Electrons at fillings 1/7, 1/3 and 4/9 of the lowest Landau level, above a metal gate

Spin-polarized electrons on the infinite plane are confined to the lowest Landau level, with ν particles per flux quantum. Lengths are in magnetic lengths ℓ, and energies in e²/ℓ. A metal plane at distance 4 gives each charge an opposite image. The pair potential is v(r) = 1/r − 1/√(r² + 64), with transform v̂(k) = 2π(1 − exp(−8k))/k. We bound ε, the least interaction energy per particle less the uniform mean field, in this projected model.

Bounds are rounded outwards: lower ones and their terms down, and upper ones (the trial states' energies) up. Gaps and percentages come from the printed numbers.

The guiding centres Rⱼ have a structure factor s = ⟨|Σⱼ exp(ik·Rⱼ)|²⟩/N ≥ 0, averaged over angles and without the mean density's peak. Write x = k² and [f] = ∫s f exp(−x/2) dx. A particle has on average aₘ = 2ν − 2(−1)ᵐ + [Lₘ] ≥ 0 partners of relative angular momentum m, with Laguerre's Lₘ(x). The statistics make aₘ = 0 for even m. With U = v̂/(4π), ε = ε₀ + [U]/2, where ε₀ = −½∫U exp(−x/2) dx = −0.56510, rounded down. Since s ≥ 0, any W ≤ U has [W] ≤ [U]. A certificate is a W whose moment the constraints bound from below. Interval arithmetic proves each inequality for all x > 0.

Those are the pair constraints. For three-fermion operators O, ⟨O†O + OO†⟩ ≥ 0 gives matrix conditions on the same unknowns. T2 is for a pair with odd m and a hole with angular momentum j about it, up to some m + j. Its diagonal is aₘ/4 + [ψ] ≥ 1, where ψ = 2(i!/(i + l)!) xˡ Lᵢ⁽ˡ⁾(x)² exp(−x/2), i = min(m, j) and l = |m − j|. T1 is for three particles, up to some total angular momentum, and starts with 3a₁ + a₃ ≥ 16 − 16/(3ν).

ν = 1/7.
W = 0.509L₀ + 0.119L₁ + 0.038L₂ + 0.013L₃ = 0.679 − 0.234x + 0.077x²/2 − 0.013x³/6 ≤ U

x | 0.5 | 1 | 1.5 | 2 | 4 | 7.3 | 10 | 15
U | 0.7046 | 0.4998 | 0.4082 | 0.3535 | 0.2500 | 0.1851 | 0.1581 | 0.1291
W | 0.5714 | 0.4813 | 0.4073 | 0.3477 | 0.2203 | 0.1796 | 0.0223 | −1.481

So [W] = 0.83 − 1.358ν + 0.119a₁ + 0.013a₃, and ε ≥ −0.56510 + 0.31800 = −0.24710.

ν = 1/3. Use T2 for m = 1 and j = 2, with ψ = x(2 − x)² exp(−x/2). The optimum with pair constraints alone violates it, with a₁/4 + [ψ] = 0.851.
W = 0.452L₀ + 0.084L₁ + 0.016L₂ + 0.002L₃ + 0.012ψ = 0.554 − 0.122x + 0.022x²/2 − 0.002x³/6 + 0.012ψ ≤ U

x | 0.5 | 1 | 2.4 | 4 | 6 | 13
U | 0.7046 | 0.4998 | 0.3227 | 0.2500 | 0.2041 | 0.1387
W | 0.5062 | 0.4499 | 0.3213 | 0.2467 | 0.2034 | 0.1230

So [W] = 0.776 − 1.108ν + 0.081a₁ + 0.002a₃ + 0.012(a₁/4 + [ψ] − 1), and ε ≥ −0.56510 + 0.20333 = −0.36177.

ν = 4/9.
W = 0.444L₀ + 0.076L₁ + 0.019L₂ + 0.006L₃ = 0.545 − 0.132x + 0.037x²/2 − 0.006x³/6 ≤ U

x | 0.5 | 1 | 2 | 3 | 4 | 6 | 10 | 15
U | 0.7046 | 0.4998 | 0.3535 | 0.2887 | 0.2500 | 0.2041 | 0.1581 | 0.1291
W | 0.4835 | 0.4305 | 0.3470 | 0.2885 | 0.2490 | 0.2030 | 0.0750 | −0.6475

So [W] ≥ 0.30155 + 0.058a₁ + 0.006(3a₁ + a₃ − 4), and ε ≥ −0.56510 + 0.15077 = −0.41433.

Upper bounds come from Hartree–Fock states. Uniform occupation gives νε₀, and each density wave adds its direct energy less its exchange.

State | ν = 1/7 | ν = 1/3 | ν = 4/9
uniform occupation | −0.0807 | −0.1883 | −0.2511
stripes | −0.1869 (period 5.7) | −0.3027 (period 4.3) | −0.3519 (period 4.1)
triangular Wigner crystal | −0.2187 | −0.3277 | −0.3658
triangular crystal of 2-particle bubbles | −0.1197 | −0.2916 | −0.3513

Optimized lower bounds follow, first from the pair constraints up to a given m, and last with one group of them left out.

Constraints | ν = 1/7 | ν = 1/3 | ν = 4/9 | Time
s ≥ 0 alone | −0.5651 | −0.5651 | −0.5651 | –
m ≤ 1 | −0.2846 | −0.3727 | −0.4187 | 0.05 s
m ≤ 3 | −0.2459 | −0.3626 | −0.4174 | 0.05 s
m ≤ 5 | −0.2332 | −0.3626 | −0.4157 | 0.05 s
m ≤ 7 | −0.2285 | −0.3626 | −0.4156 | 0.06 s
m ≤ 11 | −0.2267 | −0.3617 | −0.4153 | 0.1 s
m ≤ 15 | −0.2267 | −0.3613 | −0.4153 | 0.1 s
m ≤ 19 | −0.2266 | −0.3612 | −0.4153 | 0.1 s
pairs and T1 to 15 | −0.2266 | −0.3612 | −0.4096 | 0.2 s
pairs and T2 to 4 | −0.2266 | −0.3601 | −0.4148 | 0.1 s
pairs and T2 to 10 | −0.2266 | −0.3552 | −0.3993 | 0.5 s
pairs and T1 to 15 and T2 to 16 | −0.2264 | −0.3535 | −0.3980 | 1.7 s
m ≤ 19 without the statistics' zeros | −0.2267 | −0.3623 | −0.4164 | –
m ≤ 19 without aₘ ≥ 0 | −0.3438 | −0.3930 | −0.4217 | –

With gaps relative to the best trial state's gain over uniform occupation:
At ν = 1/7, −0.2264 ≤ ε ≤ −0.2187 (5.6%); T1 and T2 close 2.5% of the gap that pairs leave.
At ν = 1/3, −0.3535 ≤ ε ≤ −0.3277 (19%); T1 and T2 close 23% of the gap that pairs leave.
At ν = 4/9, −0.3980 ≤ ε ≤ −0.3658 (28%); T1 and T2 close 35% of the gap that pairs leave.

The first amplitudes at the relaxations' optima are uncertified, and 0 means under 0.0005.

m | 1 | 3 | 5 | 7
pseudopotential Vₘ | 0.325 | 0.165 | 0.111 | 0.0831
ν = 1/7: aₘ with pair constraints | 0 | 0 | 0 | 0
with T1 and T2 | 0 | 0 | 0 | 0
in the best trial state | 0 | 0.01 | 0.10 | 0.39
ν = 1/3: aₘ with pair constraints | 0 | 0.38 | 4.95 | 0.90
with T1 and T2 | 0 | 1.50 | 2.29 | 1.21
in the best trial state | 0.28 | 1.40 | 2.08 | 1.52
ν = 4/9: aₘ with pair constraints | 0 | 3.39 | 3.17 | 0
with T1 and T2 | 0.35 | 3.08 | 1.88 | 0.98
in the best trial state | 0.83 | 2.31 | 2.05 | 1.29